Ising model on the square-kagome lattice, with J₁, J₂, J₃, J₇ and h

The infinite square-kagome lattice has sites (−1,−1), (1,−1), (−1,1), (1,1) of type A and (3,0), (0,3) of type B, repeated with periods (6,0) and (0,6), with metric R² = x² + y². Each site has a spin σ = ±1, and H = Σ J σᵢσⱼ − Σ h σᵢ, counting each pair once, with couplings labelled by symmetry class.

class | R² | example | pairs per site
1 | 4 | (−1,1) to (1,1), A–A | 2/3
2 | 5 | (1,1) to (3,0), A–B | 4/3
3 | 8 | (−1,−1) to (1,1), A–A | 1/3
7 | 20 | (1,−1) to (5,1), A–A | 2/3

Bound the ground-state energy per site, E₀, for (J₁, J₂, J₃, J₇, h) = (−6, 1, 1, 3, 1), (12, 12, 2, 1, 44), (5, 4, 3, −1, 7), (8, 6, 5, 1, 7), (3, −2, 1, −1, 2) and (5, 2, 5, −1, 5).

With spatial averages M = ⟨σ⟩ and C = ⟨σᵢσⱼ⟩, the energy per site is E = (2/3)J₁C₁ + (4/3)J₂C₂ + (1/3)J₃C₃ + (2/3)J₇C₇ − (2/3)hM_A − (1/3)hM_B. An inequality that holds in every state of a small cluster can be averaged over all the cluster's symmetry images. That makes it a linear constraint on these moments in any configuration, periodic or not. Below, a, b, c, … are the values on a cluster's sites, in order, and brackets give the classes of their pairs. Each step adds a constraint that the last optimum violates, and minimizes E again. The steps were picked from a wider search, with the final certificate known.

For (−6, 1, 1, 3, 1), E = −(2/3)M_A − (1/3)M_B − 4C₁ + (4/3)C₂ + (1/3)C₃ + 2C₇. Term by term, E ≥ −26/3 at the moments (M_A, M_B, C₁, C₂, C₃, C₇) = (1, 1, 1, −1, −1, −1).
On the pair a (1,−1), b (5,1) [types AA; in class 7], L₁ = ⟨(1−a)(1−b)⟩ = 1 − 2M_A + C₇ ≥ 0. It was −2 at the last optimum; now linear programming gives E ≥ −8 at (0, 1, 1, −1, −1, −1).
On (3,0), (1,1) [types BA; in class 2], L₂ = ⟨(1−a)(1−b)⟩ = 1 − M_A − M_B + C₂ ≥ 0. It was −1; now E ≥ −23/3 at (0, 0, 1, −1, −1, −1).
On the straight row a (1,−1), b (3,0), c (5,1) [types ABA; ab, bc in class 2; ac in 7], ⟨(a+b+c)²⟩ = 3 + 4C₂ + 2C₇ ≥ 1, as the sum is odd, so L₃ = 1 + 2C₂ + C₇ ≥ 0. It was −2; now E ≥ −20/3 at (0, 1, 1, 0, −1, −1).
On (1,−1), (−1,1), (1,1) [types AAA; ac, bc in 1; ab in 3], (a+b−c)² ≥ 1 gives L₄ = 1 − 2C₁ + C₃ ≥ 0. It was −2; now E ≥ −6 at (0, 1, 1, 0, 1, −1).
The certificate is E + 6 = (1/3)L₁ + (2/3)L₃ + (1/3)L₄ + (1/3)(1 − M_B) + (10/3)(1 − C₁) + (1 + C₇), in which no term is negative. From above, a search of periodic cells suggests σ = −1 only where x + y ≡ 0, 2, 10 mod 12 (12-site cell). Per cell 0 of 8, 8 of 16, 0 of 4 and 8 of 8 pairs are antiparallel, which matches the optimum, so E₀ = −6.
Relative to the ordering energy (a uniformly random configuration’s energy minus this one’s), 6, the gap went 44%, 33%, 28%, 11%, 0, and dropping one constraint reopens it to 5.6% (L₁), 17% (L₃) or 11% (L₄). For general couplings the multipliers are h/3 on L₁, 2J₂/3 on L₃, J₃/3 on L₄, h/3 on (1 − M_B), (−2J₁ − 2J₃)/3 on (1 − C₁) and (2J₇ − 2J₂ − h)/3 on (1 + C₇). Varying J₇ alone, the proof holds for J₇ ≥ 3/2.

For (12, 12, 2, 1, 44), E = −(88/3)M_A − (44/3)M_B + 8C₁ + 16C₂ + (2/3)C₃ + (2/3)C₇. With L₁ to L₄, E ≥ −116/3 at (1, −1, −1, −1, −1, 1).
On (−1,1), (1,1) [types AA; in class 1], L₅ = ⟨(1−a)(1−b)⟩ = 1 − 2M_A + C₁ ≥ 0. It was −2; now E ≥ −24 at (0, 1, −1, 0, −1, −1).
On the sites of L₄, (a+b+c)² ≥ 1 gives L₆ = 1 + 2C₁ + C₃ ≥ 0. It was −2; now E ≥ −70/3 at (1/2, 0, 0, −1/2, −1, 0).
On (−1,−1), (1,1) [types AA; in class 3], L₇ = ⟨(1−a)(1−b)⟩ = 1 − 2M_A + C₃ ≥ 0. It was −1; now E ≥ −208/9 at (1/3, 1/3, −1/3, −1/3, −1/3, −1/3).
On the square a (−1,−1), b (1,−1), c (−1,1), d (1,1) [types AAAA; ab, ac, bd, cd in 1; ad, bc in 3], ⟨(a+b+c+d−1)²⟩ = 5 − 8M_A + 8C₁ + 4C₃ ≥ 1, so L₈ = 1 − 2M_A + 2C₁ + C₃ ≥ 0. It was −2/3; now E ≥ −68/3 at (1/2, 0, 0, −1/2, 0, 0).
The certificate is E + 68/3 = (44/3)L₂ + (2/3)L₃ + (20/3)L₅ + (2/3)L₈. Take σ = −1 only where x + y ≡ 0 mod 4 (12-site cell). Per cell 8 of 8, 8 of 16, 0 of 4 and 8 of 8 pairs are antiparallel, and the moments are (0, 1, −1, 0, 1, −1), so E₀ = −68/3.
Relative to the ordering energy, 68/3, the gap went 71%, 5.9%, 2.9%, 2.0%, 0, and dropping one constraint reopens it to 124% (L₂), 5.9% (L₃), 29% (L₅) or 2.0% (L₈). The simpler choice of σ = −1 only where x − y ≡ 1, 2 mod 3 (6-site cell) has moments (0, 1, −1, 0, 1, 1), so the certificate's nonzero term is L₃ = 2, and it lies (2/3)·2 = 4/3 above the lower bound.

For (5, 4, 3, −1, 7), E = −(14/3)M_A − (7/3)M_B + (10/3)C₁ + (16/3)C₂ + C₃ − (2/3)C₇. With L₁ to L₈, E ≥ −25/3 at (0, 0, −1, −1, 1, 1).
On (1,−1), (3,0), (1,1) [types ABA; ac in 1; ab, bc in 2], (a+b+c)² ≥ 1 gives L₉ = 1 + C₁ + 2C₂ ≥ 0. It was −2; now E ≥ −17/3 at (1/2, 0, 0, −1/2, 0, 1).
The certificate is E + 17/3 = (7/3)L₂ + (1/6)L₅ + (1/6)L₇ + (5/6)L₈ + (3/2)L₉ + (2/3)(1 − C₇). Take σ = −1 only where x + y ≡ 2, 4, 9 mod 12 (12-site cell). Per cell 4 of 8, 12 of 16, 2 of 4 and 0 of 8 pairs are antiparallel, which matches the optimum, so E₀ = −17/3.
Relative to the ordering energy, 17/3, the gap went 47%, 0, and dropping one constraint reopens it to 53% (L₂), 2.9% (L₅), 2.0% (L₇), 9.8% (L₈) or 47% (L₉). As M_A = 1/2 − (1/2)L₅ − (1/4)L₇ + (1/4)L₈, any configuration within ε of E₀ has 1/2 − 3ε ≤ M_A ≤ 1/2 + (3/10)ε.

For (8, 6, 5, 1, 7), E = −(14/3)M_A − (7/3)M_B + (16/3)C₁ + 8C₂ + (5/3)C₃ + (2/3)C₇. With L₁ to L₉, E ≥ −41/6 at (0, 1/2, 0, −1/2, −1, 0).
The certificate is E + 41/6 = (7/3)L₂ + (2/3)L₃ + (5/12)L₆ + (7/6)L₈ + (13/6)L₉ + (1/12)(1 + C₃). Take σ = −1 only where y ≡ 1 mod 4 (12-site cell). Per cell 4 of 8, 12 of 16, 4 of 4 and 4 of 8 pairs are antiparallel, which matches the optimum, so E₀ = −41/6.
Relative to the ordering energy, 41/6, dropping one constraint reopens the gap to 27% (L₂), 9.8% (L₃), 4.1% (L₆), 11% (L₈) or 61% (L₉). For general couplings the multipliers are h/3 on L₂, 2J₇/3 on L₃, (4J₁ − 4J₂ + 4J₇ − h)/12 on L₆, h/6 on L₈, (4J₂ − 4J₇ − h)/6 on L₉ and (4J₂ + 4J₃ − 4J₁ − 4J₇ − h)/12 on (1 + C₃). Varying h alone, the proof holds for 0 ≤ h ≤ 8. Above 8 the structure is beaten by σ = −1 only where x + y ≡ 0 mod 4 (12-site cell), with moments (0, 1, −1, 0, 1, −1).

For (3, −2, 1, −1, 2), E = −(4/3)M_A − (2/3)M_B + 2C₁ − (8/3)C₂ + (1/3)C₃ − (2/3)C₇. With L₁ to L₉, E ≥ −17/3 at (0, 1, −1, 1, 1, 1).
On the sites of L₂, L₁₀ = ⟨(1−a)(1+b)⟩ = 1 + M_A − M_B − C₂ ≥ 0. It was −1; now E ≥ −5 at (0, 0, −1, 1, 1, 1).
On the sites of L₉, (a−b+c)² ≥ 1 gives L₁₁ = 1 + C₁ − 2C₂ ≥ 0. It was −2; now E ≥ −10/3 at (1/2, 1, 0, 1/2, 0, 1).
The certificate is E + 10/3 = (1/3)L₅ + (1/6)L₇ + (1/6)L₈ + (4/3)L₁₁ + (2/3)(1 − M_B) + (2/3)(1 − C₇). Take σ = −1 only where x + y ≡ 2, 4 mod 12 (12-site cell). Per cell 4 of 8, 4 of 16, 2 of 4 and 0 of 8 pairs are antiparallel, which matches the optimum, so E₀ = −10/3.
Relative to the ordering energy, 10/3, the gap went 70%, 50%, 0, and dropping one constraint reopens it to 3.3% (L₇), 3.3% (L₈) or 50% (L₁₁). Dropping just L₅ costs nothing. The simpler choice of σ = −1 only where x − y ≡ 1, 2 mod 3 (6-site cell) has moments (0, 1, −1, 0, 1, 1), so the certificate's nonzero term is L₇ = 2, and it lies (1/6)·2 = 1/3 above the lower bound.

For (5, 2, 5, −1, 5), E = −(10/3)M_A − (5/3)M_B + (10/3)C₁ + (8/3)C₂ + (5/3)C₃ − (2/3)C₇. With L₁ to L₁₁, E ≥ −9/2 at (0, 1/2, 0, −1/2, −1, 1).
The certificate is E + 9/2 = (5/3)L₂ + (7/12)L₆ + (5/6)L₈ + (1/2)L₉ + (1/4)(1 + C₃) + (2/3)(1 − C₇). Take σ = −1 only at (0,−3), (−1,1), (1,1), (−1,5), (1,5), with periods (6,6), (6,−6) (12-site cell). Per cell 4 of 8, 12 of 16, 4 of 4 and 0 of 8 pairs are antiparallel, which matches the optimum, so E₀ = −9/2.
Relative to the ordering energy, 9/2, dropping one constraint reopens the gap to 19% (L₂), 8.6% (L₆), 8.6% (L₈) or 11% (L₉). As M_A = (1/2)L₆ − (1/2)L₈, any configuration within ε of E₀ has −(3/5)ε ≤ M_A ≤ (6/7)ε.

The searches whose results were kept took 0.2 s.